Ground state of 8 particles with the logarithmic repulsion −ln r in a 2D quartic trap

8 identical classical particles move in 2 dimensions, each with the energy U = ρ⁴/4 at distance ρ from the centre. Each of the 28 pairs adds v = −ln r, with r the straight-line distance. Enclose the lowest energy E₀ over all configurations.

Bounds are rounded outwards (lower ones down, upper ones up). Gaps come from the printed bounds.

The tangent in r² at r = 2.07 gives v ≥ −0.22755 − 0.11669r² (rounded outwards). As Σ_pairs r² ≤ 8 Σρ², each particle is left with U − 0.93352ρ² ≥ −0.87146, and E₀ ≥ −13.35. A regular 8-gon at ρ = 1.37 has the distances 1.049, 1.937, 2.531, 2.74. Unrounded, they give v = −0.04741074, −0.6613843, −0.9287843, −1.007958, with U = 0.8806884, so E₀ ≤ −10.08695.

The best of 600 numerical descents (8 mirror lines), with its particles grouped by ρ, and with distances and energies from the unrounded positions:
particles | ρ | azimuths φ (°) | nearest r | ΣU | Σv within
8 | 1.368 | 0 45 90 135 180 225 270 315 | 1.047 | 7.000000 | −17.087107
The total, verified and rounded up, gives E₀ ≤ −10.08710.

Let K(x, x′) = Σ_m K_m(ρ, ρ′) cos m(φ − φ′). If each K_m is a positive semidefinite form in a few functions of ρ, then Σ_ij K, with i = j included, is a sum of squares. Subtracting it and sharing the one-body terms among the pairs gives E₀ ≥ 28 min [v − 2K(x, x′) + W(x) + W(x′)] with W = [U − K(x, x)]/7. With functions adapted to the trial configuration above, a semidefinite program picks K at sampled positions, and the minimum is then bounded rigorously on small cells, and far out by the growth of U. Its dual, the relaxed optimum, is a pair distribution that no configuration need have. The table gives its (uncertified) particle count and mean ρ. Gaps are relative to 8a|v′(a)| = 8.00, with a = 1.05 the median nearest distance.
functions for m = 0, 1, … | relaxed optimum | lower bound | gap | seconds
2 1 1 | 8 at 1.37 | −11.31 | 15% | 5.4
3 2 1 1 | 8 at 1.37 | −10.538 | 5.6% | 6.1
4 3 2 2 1 1 1 | 8 at 1.37 | −10.08806 | 0.012% | 5.7

A harmonic costs nothing on a thin ring where its own sum vanishes. On the trial's largest row, the unrounded angles give Σ_ij cos m(φ − φ′) = 0 for m = 1 to 6. Most of the best kernel's gap of 0.00096 is lost in passing from sampled positions to whole cells.

In all, −10.08806 ≤ E₀ ≤ −10.08710, a gap of 0.012% against the tangent's 41%.